Is there a gap in a qutrit chain with the moves 01 ↔ 10 and 02 ↔ 20?

Each site of an infinite chain has the states |0⟩, |1⟩, |2⟩, and H = Σhᵢ, where hᵢ acts on 2 consecutive sites as P₁ + 3P₂ + P₃, with orthogonal projectors on
P₁: 3|01⟩ + |10⟩
P₂: 2|02⟩ − 3|20⟩
P₃: |21⟩
Bound Δ, the infimum of the positive spectrum over all finite defects and domain walls between zero-energy states.

All bounds are rounded outwards (lower ones down, upper ones up). The percentage after “at least” comes from the printed bounds, and is rounded down.

The moves conserve the counts N(1) and N(2). Up to period 3, the repeating patterns on which no term acts are 0, 1 and 2.

Upper bounds. H maps a finite defect in such patterns only to other shapes and positions of it, and any positive level among these is at least Δ (z is the Bloch phase per step, tried at ±1). A search of hundreds of defects for low levels gave these examples:
- …000 1 000… only hops, in steps of 1. On it 10H = 10 + 3z + 3z⁻¹. At z = −1 this is 2/5.
- …000 2 000… only hops, in steps of 1. On it 13H = 39 − 18z − 18z⁻¹. At z = 1 this is 3/13.

On 3 sites, h₁+h₂ splits the strings on which it acts into connected classes:
001 010 100 (and 1 more with this spectrum): [[9,3,0], [3,10,3], [0,3,1]]/10, eigenvalues 0, 7/10, 13/10
002 020 200 (and 1 more with this spectrum): [[12,−18,0], [−18,39,−18], [0,−18,27]]/13, eigenvalues 0, 21/13, 57/13
012 102 120: [[117,39,0], [39,133,−180], [0,−180,270]]/130, characteristic polynomial x(65x² − 260x + 189), eigenvalues 0, 0.955, 3.05
021 201 210: [[250,−180,0], [−180,387,39], [0,39,143]]/130, characteristic polynomial 65x³ − 390x² + 592x − 261, eigenvalues 0.845, 1.20, 3.95
121 (and 3 more with this spectrum): 1

Lower bounds. Let εₘ be the least nonzero level of m consecutive terms with open ends. Terms more than 1 apart commute, so their products are ≥ 0, and ‖h‖ ≤ 3. Squaring the block and adding its translates, as Knabe did, then gives Δ ≥ (mεₘ − 3)/(m − 1). Gosset and Mozgunov's weights j(m + 1 − j) on the terms give (ε₇ − 1/4) at m = 7. A semidefinite program also finds a γ for which H² − γH splits into positive m-term pieces and positive distant products, so Δ ≥ γ.
m | largest matrix | εₘ ≥ | in the class of | Knabe | Gosset–Mozgunov | unknowns in the program | γ | seconds
2 | 3 | 7/10 | 001 | none | none | 3 | 0.230769 | 0.02
3 | 6 | 0.5757 | 0001 | none | none | – | not run | 0.01
4 | 10 | 0.5145 | 00001 | none | none | – | not run | 0.02
5 | 20 | 0.4803 | 000001 | none | 0.0565 | – | not run | 0.05
6 | 35 | 0.4594 | 0000001 | none | 0.143 | – | not run | 0.1
7 | 70 | 0.4415 | 00000002 | 0.0150 | 0.1915 | – | not run | 0.4

A short certificate, checked exactly, is M = {h₁,h₂} + ΣᵢΣ_P aᵢ(P) g(P) Pᵢ ≥ 0, where h = Σg(P) P:
projector | g | a₁, a₂ | g − Σa
P₁, P₃ | 1 | 1/2, 7/26 | 3/13
P₂ | 3 | 18/13, 18/13 | 3/13
The anticommutators have total weight 1 at distance 1, as in H², and farther terms commute and have products ≥ 0. So the translates of M add up to at most H² − (3/13)H, and Δ ≥ 3/13. On each class of connected states on which a term acts, M is
001 010 100 (and 1 more with this spectrum): [[315,456,117], [456,854,234], [117,234,65]]/1300, characteristic polynomial x(65000x² − 61700x + 2639), eigenvalues 0, 0.0449, 0.904
002 020 200 (and 1 more with this spectrum): [[216,−540,324], [−540,1350,−810], [324,−810,486]]/169, eigenvalues 0 (×2), 12.1
012 102 120: [[1521,1443,−1404], [1443,5113,−6948], [−1404,−6948,9720]]/3380, characteristic polynomial x(650x² − 3145x + 1134), eigenvalues 0, 0.392, 4.45
021 201 210: eigenvalues 0.147, 0.718, 10.1
121 (and 1 more with this spectrum): 7/26
211 (and 1 more with this spectrum): 1/2

The certificate meets the last defect's level, so Δ = 3/13 exactly. The level ε₇ exceeds Δ by at least 91%.